Ranking five arrangements of Li₂⁴⁺ beside two charges −1/2 at R = 0.8 bohr

Two electrons move in the continuum around fixed charges Z = 3, 3, −1/2 and −1/2, with X negative. In atomic units Ĥ is the sum of h = −∇²/2 − ΣZ/r for each electron and the Coulomb energies among the electrons and among the centres. With R = 0.8, the shapes are:
(a) X(1), Li(1), Li(2) and X(2) lie on a line in that order, with spacing R (D∞h)
(b) Li(1), X(1), X(2) and Li(2) lie on a line in that order, with spacing R (D∞h)
(c) Li(1), X(1), Li(2) and X(2) lie on a line in that order, with spacing R (C∞v)
(d) Li(1), Li(2), X(1) and X(2) lie on a line in that order, with spacing R (C∞v)
(e) Li(1), Li(2) and X(2) form an equilateral triangle, at a distance R from X(1) at its centre (C2v, in the yz plane)
How are their lowest singlets and triplets ordered?

Bounds are rounded outwards (lower ones down, upper ones up). Widths come from the printed bounds.

Each shape's own Coulomb energy, and certified bounds on its lowest one-electron levels, are:

shape | centres' energy | lower bounds on the levels of h
(a) | −2·(3/2)/0.8 + 9/0.8 − 2·(3/2)/1.6 + (1/4)/2.4 ≈ 5.729 | 1σg −8.241, 1σu −5.216, 1πu −2.999
(b) | −2·(3/2)/0.8 + (1/4)/0.8 − 2·(3/2)/1.6 + 9/2.4 = −1.5625 | 1σg −4.859, 1σu −4.813, 2σg −1.835
(c) | −3·(3/2)/0.8 + (1/4)/1.6 + 9/1.6 − (3/2)/2.4 ≈ −0.469 | 1σ −5.642, 2σ −5.071, 1π −2.255
(d) | −(3/2)/0.8 + (1/4)/0.8 + 9/0.8 − 2·(3/2)/1.6 − (3/2)/2.4 = 7.1875 | 1σ −8.438, 2σ −5.439, 1π −3.124
(e) | −2·(3/2)/0.8 + (1/4)/0.8 − 2·(3/2)/1.3856 + 9/1.3856 ≈ 0.893 | 1a₁ −6.010, 1b₂ −5.313, 1b₁ −2.382

The electrons' repulsion is positive, so filling those levels gives a lower bound, called bare. Bazley's bound restores part of the repulsion, by the Cauchy–Schwarz inequality 1/r₁₂ ≥ (Q r₁₂ Q)⁻¹ on a set Q of orbital pairs. Correlated Gaussians give the upper bound. If that lies below Bazley's bound ρ on the next level of the same symmetry (or a later one, if several are treated together), their residual, weighted by the inverse kinetic energy, gives a third lower bound (Temple and Lehmann). The lowest singlet has no node and so is totally symmetric, while for other spins the lower bounds are taken over every symmetry and Gaussians are tried in the likeliest. The leading configurations' weights are uncertified. Energies below include the centres' own, unrounded. Each enclosure's width is divided by the difference between the table's highest and lowest upper bounds, and braces group overlapping enclosures.

singlet | lowest found | bare | Bazley | best enclosure | width
(a) | ¹Σg⁺ (1σg)² 98% | −10.753 | −9.146 | [−9.0482472, −9.0482367] | 0.00037%
(b) | ¹Σg⁺ (1σg)² 54% | −11.281 | −10.828 | [−10.8221701, −10.8221492] | 0.00074%
(c) | ¹Σ⁺ (1σ)² 62% | −11.753 | −10.733 | [−10.705741, −10.705613] | 0.0045%
(d) | ¹Σ⁺ (1σ)² 98% | −9.689 | −8.082 | [−7.9824025, −7.9823785] | 0.00085%
(e) | ¹A₁ (1a₁)² 89% | −11.128 | −10.083 | [−10.0423177, −10.0422818] | 0.0013%

So (b) < (c) < (e) < (a) < (d), with (b) the lowest of these by at least 0.1164082. Of 10 comparisons with the upper bounds, the bare bounds settle 4, Bazley's 10 and the best 10. Without the centres' energy the order is (d) < (a) < (e) < (c) < (b).

triplet | lowest found | bare | Bazley | best enclosure | width
(a) | ³Σu⁺ 1σg 1σu over 99% | −7.728 | −6.653 | [−6.6306876, −6.6306730] | 0.00028%
(b) | ³Σu⁺ 1σg 1σu over 99% | −11.235 | −10.826 | [−10.82021591, −10.82021164] | 0.000082%
(c) | ³Σ⁺ 1σ 2σ over 99% | −11.182 | −10.555 | [−10.5442573, −10.5442334] | 0.00046%
(d) | ³Σ⁺ 1σ 2σ over 99% | −6.690 | −5.619 | [−5.5975767, −5.5974952] | 0.0016%
(e) | ³B₂ 1a₁ 1b₂ over 99% | −10.431 | −9.724 | [−9.71210834, −9.71210036] | 0.00015%

So (b) < (c) < (e) < (a) < (d), with (b) the lowest of these by at least 0.27595434. Of 10 comparisons with the upper bounds, the bare bounds settle 8, Bazley's 10 and the best 10. Without the centres' energy the order is (d) < (a) < (e) < (c) < (b).